Charge transfer with three strictly correlated electrons on 7 sites of a square lattice

A finite lattice model has three electrons, at most one per site. The sites are A (0,0), B (1,0), C (4,0), D (4,1), E (4,2), F (5,2), G (4,3):

  A B     C
          D
          E F
          G

The Coulomb pair energy 120/r is rounded to w = 120, 85, 60, 54, 40, 38, 33, 30, 29, 28, 27, 24, 22 at squared distances r² = 1, 2, 4, 5, 9, 10, 13, 16, 17, 18, 20, 25, 29. For 0 ≤ x ≤ 0.9 the mean occupations are ρ = A x, B 0.2, C 0.6, D 0.9 − x, E 0.7, F 0.3, G 0.3. A plan is a mixture of configurations (lists of occupied sites) with these means, and V(x) is the least mean repulsion of any plan.

The pair energies are
    B  C   D   E   F   G
A 120 30  29  27  22  24
B     40  38  33  27  28
C        120  60  54  40
D            120  85  60
E                120 120
F                     85

Lower bounds. For a potential u on the sites, let c be the least of repulsion minus summed u over the 35 configurations. Averaging over a plan gives V(x) ≥ c + Σ u_i ρ_i(x), a line of slope u_A − u_D. Each u below is optimal at the stated x, and a configuration that attains c is in brackets.
1. At x = 0, u = (0, 15, 124, 200, 175, 134, 95) has c = 176 − 375 = −199 (ADE) and Σuρ = 448.6 − 200x, so V ≥ 249.6 − 200x.
2. At x = 0.9, u = (54, 63, 0, 34, 67, 52, 29) has c = 180 − 184 = −4 (ABE) and Σuρ = 114.4 + 20x, so V ≥ 110.4 + 20x.
3. Lines 1 and 2 cross at x ≈ 0.63, where u = (0, 13, 67, 118, 149, 117, 94) has c = 117 − 216 = −99 (ACE) and Σuρ = 316.6 − 118x, so V ≥ 217.6 − 118x.
4. Lines 1 and 3 cross at x ≈ 0.39, where u = (0, 15, 109, 168, 158, 117, 93) has c = 117 − 267 = −150 (ACE) and Σuρ = 393.2 − 168x, so V ≥ 243.2 − 168x.
5. Lines 2 and 3 cross at x ≈ 0.78, where u = (0, 11, 50, 86, 119, 102, 79) has c = 117 − 169 = −52 (ACE) and Σuρ = 247.2 − 86x, so V ≥ 195.2 − 86x.
6. Lines 3 and 4 cross at x ≈ 0.51, where u = (0, 13, 67, 126, 157, 117, 94) has c = 117 − 224 = −107 (ACE) and Σuρ = 329.4 − 126x, so V ≥ 222.4 − 126x.
7. Lines 4 and 6 cross at x ≈ 0.50, where u = (0, 13, 107, 166, 157, 117, 94) has c = 117 − 264 = −147 (ACE) and Σuρ = 389.4 − 166x, so V ≥ 242.4 − 166x.

Upper bounds. At both ends, and wherever the highest line changes, a plan attains it:
x = 0: 0.4 CDE + 0.2 BDE + 0.2 DFG + 0.1 CDG + 0.1 CEF costs 0.4·300 + 0.2·191 + 0.2·230 + 0.1·220 + 0.1·234 = 249.6.
Lines 1 and 4, x = 6.4/32 = 0.2: 0.3 CDG + 0.3 CEF + 0.2 ADE + 0.2 BDE costs 0.3·220 + 0.3·234 + 0.2·176 + 0.2·191 = 209.6.
Lines 4 and 7, x = 0.8/2 = 0.4: 0.3 CEF + 0.2 ACE + 0.2 ADE + 0.2 BDG + 0.1 CDG costs 0.3·234 + 0.2·117 + 0.2·176 + 0.2·126 + 0.1·220 = 176.
Lines 7 and 6, x = 20/40 = 0.5: 0.4 ACE + 0.2 BDG + 0.2 CEF + 0.1 ADE + 0.1 DFG costs 0.4·117 + 0.2·126 + 0.2·234 + 0.1·176 + 0.1·230 = 159.4.
Lines 6 and 3, x = 4.8/8 = 0.6: 0.6 ACE + 0.2 DFG + 0.1 BDG + 0.1 BEF costs 0.6·117 + 0.2·230 + 0.1·126 + 0.1·180 = 146.8.
Lines 3 and 5, x = 22.4/32 = 0.7: 0.5 ACE + 0.2 ADG + 0.2 BEF + 0.1 CFG costs 0.5·117 + 0.2·113 + 0.2·180 + 0.1·179 = 135.
Lines 5 and 2, x = 84.8/106 = 0.8: 0.6 ACE + 0.2 BFG + 0.1 ADG + 0.1 AEF costs 0.6·117 + 0.2·140 + 0.1·113 + 0.1·169 = 126.4.
x = 0.9: 0.6 ACE + 0.2 AFG + 0.1 ABE + 0.1 BFG costs 0.6·117 + 0.2·131 + 0.1·180 + 0.1·140 = 128.4.
Mixing neighbouring plans attains it in between, so V is exact throughout. Its greatest sag below its end-to-end chord is 22.87, and relative to that the largest gap was 87% with 2 lines, 27% with 3, 11% with 4, 3.1% with 5 and 0.83% with 6.

At a kink two potentials are optimal, so their difference stops a combination of counts n from fluctuating:
x | slope | in every optimal plan
0.2 | −200 → −168 | 17n(AB) + 15n(G) + 2n(C) − 15n(D) = 2, and also n(ABC) = 1
0.4 | −168 → −166 | 3n(G) + 2n(AF) + n(E) = 3, and also n(AFG) = 1
0.5 | −166 → −126 | n(CD) = 1
0.6 | −126 → −118 | n(DE) = 1
0.7 | −118 → −86 | 15n(A) + 13n(B) − 2n(C) − 15n(E) − 17n(D) = −2, and also n(BCD) = 1
0.8 | −86 → 20 | 52n(A) + 51n(B) − n(DE) = 51, and also n(AB) = 1
For any bias b between −86 and 20, V(x) − bx is least at x = 0.8.